Certified bond orders and spin densities of an acyclic C₁₂H₁₄ non-Kekulé diradical in the Hubbard model

The molecule is C₁₂H₁₄, with the SMILES [CH2]C(=C)C(C([CH2])=C)=C(C=C)C=C. Its 12 carbons, numbered in that order, have one π orbital each, and the 11 bonds are 1–2–3, 4–5–6, 8–9–10, 11–12, 2–4, 4–8, 5–7 and 8–11. The Hamiltonian is H = −t Σ hᵢⱼ + U Σ nᵢ↑nᵢ↓, where hᵢⱼ = Σσ (c†ᵢσ cⱼσ + h.c.) hops along a bond. Here t = 1 and U = 4, so energies are in units of t.

Consider the lowest state of this finite lattice model with 12 π electrons and total spin S = Sᶻ = 1, or the equal mixture if there are several. We bound its expectation values of 12 local operators X, such as h₉,₁₀, Sᶻ₁, n₁↑n₁↓ and S₉·S₁₀. A bond's order is ⟨hᵢⱼ⟩/2.

Bounds are rounded outwards (lower ones down, upper ones up). Ratios and percentages come from the printed numbers.

The Hückel levels are ±2.275, ±1.637, ±1.414, ±1, ±0.380 and 0 (twice), so 12 free electrons leave an open shell, with two in the two orbitals at 0. A Lanczos vector of spin 1 over 627,264 determinants shows that the lowest triplet has ⟨H⟩ ≤ −6.1475, against −5.0764 for the best determinant found, a correlation energy of 1.0711. So that triplet's ⟨X⟩ lies between the least and greatest values over all moments that obey its ceiling on ⟨H⟩, make ⟨A†B⟩ a positive semidefinite matrix, and have ⟨A†Z⟩ = 0 for Z = Σnᵢ − 12 and the total Sᶻ − 1 and S⁺. They are also invariant under particle–hole conjugation and the 16 permutations of the atoms that preserve H. A and B run over 1, cᵢσ, nᵢ, nᵢ↑nᵢ↓, cᵢ↑cᵢ↓ and the spins Sᵢ and the families below, together with adjoints, spin-rotated images and i ↔ j.

level | added | moments | ⟨H⟩ ≥ | room under the ceiling | room/correlation energy | seconds for all X
1 | nᵢ↓cᵢ↑ on the 12 atoms | 244 | −7.0332 | 0.8857 | 83% | 3.1
2 | Sᶻᵢcⱼ↑ + S⁻ᵢcⱼ↓ on the 11 bonds; Sᶻᵢcₖ↑ + S⁻ᵢcₖ↓ on the 14 pairs i, k two bonds apart | 790 | −6.3049 | 0.1574 | 15% | 18
3 | c†ᵢσ cⱼσ′ and cᵢσ cⱼσ′ on the 11 bonds; nᵢcⱼ↑ on the 11 bonds; c†ⱼ↓cᵢ↑cᵢ↓ on the 11 bonds | 1723 | −6.2540 | 0.1065 | 9.9% | 99
4 | stationarity conditions, ⟨[H, A†B]⟩ = 0, true of any eigenstate, for A and B of the form cᵢ↑ or nᵢ↓cᵢ↑ | 1723 | −6.2391 | 0.0916 | 8.6% | 130

Each end of each interval on ⟨X⟩ has its own verified certificate.

X | free electrons | level 1 | level 2 | level 3 | level 4 | symmetry-averaged trial state
h₁₂ | 1.292 | [0.43, 1.36] | [0.73, 1.15] | [0.782, 1.125] | [0.880, 1.023] | 0.983
h₂₄ | 0.784 | [0.01, 1.34] | [0.40, 1.06] | [0.439, 0.986] | [0.521, 0.870] | 0.672
h₄₈ | 1.364 | [−0.38, 1.76] | [0.48, 1.47] | [0.590, 1.409] | [0.712, 1.273] | 1.050
h₈₉ | 0.879 | [0.07, 1.38] | [0.41, 1.10] | [0.459, 1.030] | [0.551, 0.916] | 0.707
h₉,₁₀ | 1.777 | [0.18, 1.85] | [0.87, 1.58] | [0.941, 1.535] | [1.100, 1.372] | 1.295
h₉,₁₀ − h₂₄ | 0.993 | [−0.80, 1.46] | [−0.02, 1.02] | [0.093, 0.956] | [0.291, 0.800] | 0.623
Sᶻ₁ | 0.250 | [−0.18, 0.39] | [0.11, 0.38] | [0.156, 0.368] | [0.175, 0.357] | 0.319
Sᶻ₂ | 0.000 | [−0.30, 0.35] | [−0.27, 0.11] | [−0.218, 0.064] | [−0.193, 0.010] | −0.123
n₁↑n₁↓ | 0.187 | [0.006, 0.130] | [0.030, 0.088] | [0.0344, 0.0820] | [0.0489, 0.0621] | 0.0564
n₂↑n₂↓ | 0.250 | [0.03, 0.28] | [0.077, 0.169] | [0.0832, 0.1592] | [0.1121, 0.1310] | 0.1203
S₂·S₄ | −0.058 | [−0.71, 0.71] | [−0.33, 0.01] | [−0.295, −0.030] | [−0.273, −0.044] | −0.142
S₉·S₁₀ | −0.296 | [−0.73, 0.73] | [−0.63, −0.34] | [−0.615, −0.393] | [−0.584, −0.423] | −0.537

Level 1 proves that the interaction lowers ⟨n₁↑n₁↓⟩. Level 2 proves that the interaction lowers ⟨S₉·S₁₀⟩. Level 3 proves that bond 9–10 has a higher order than 2–4. No level proves that the spin density on atom 2 is negative, as in the trial state. Subtracting level 4's intervals of h₉,₁₀ and h₂₄ would give [0.230, 0.851], 1.22 times as wide as bounding the difference itself. Stationarity narrows the intervals by 14% for S₂·S₄ up to 75% for n₂↑n₂↓.

A worse trial state raises the ceiling. At level 3 the interval for h₂₄ then grows like this:

ceiling raised by | room | interval | width/√room
0 | 0.1065 | [0.439, 0.986] | 1.7
0.1 | 0.2065 | [0.325, 1.077] | 1.7
0.3 | 0.4065 | [0.166, 1.191] | 1.6
2 | 2.1065 | [−0.512, 1.415] | 1.3

From the first row to the third, the width goes as the room to the power 0.47, near the ½ expected if the least energy at fixed ⟨X⟩ is quadratic in ⟨X⟩.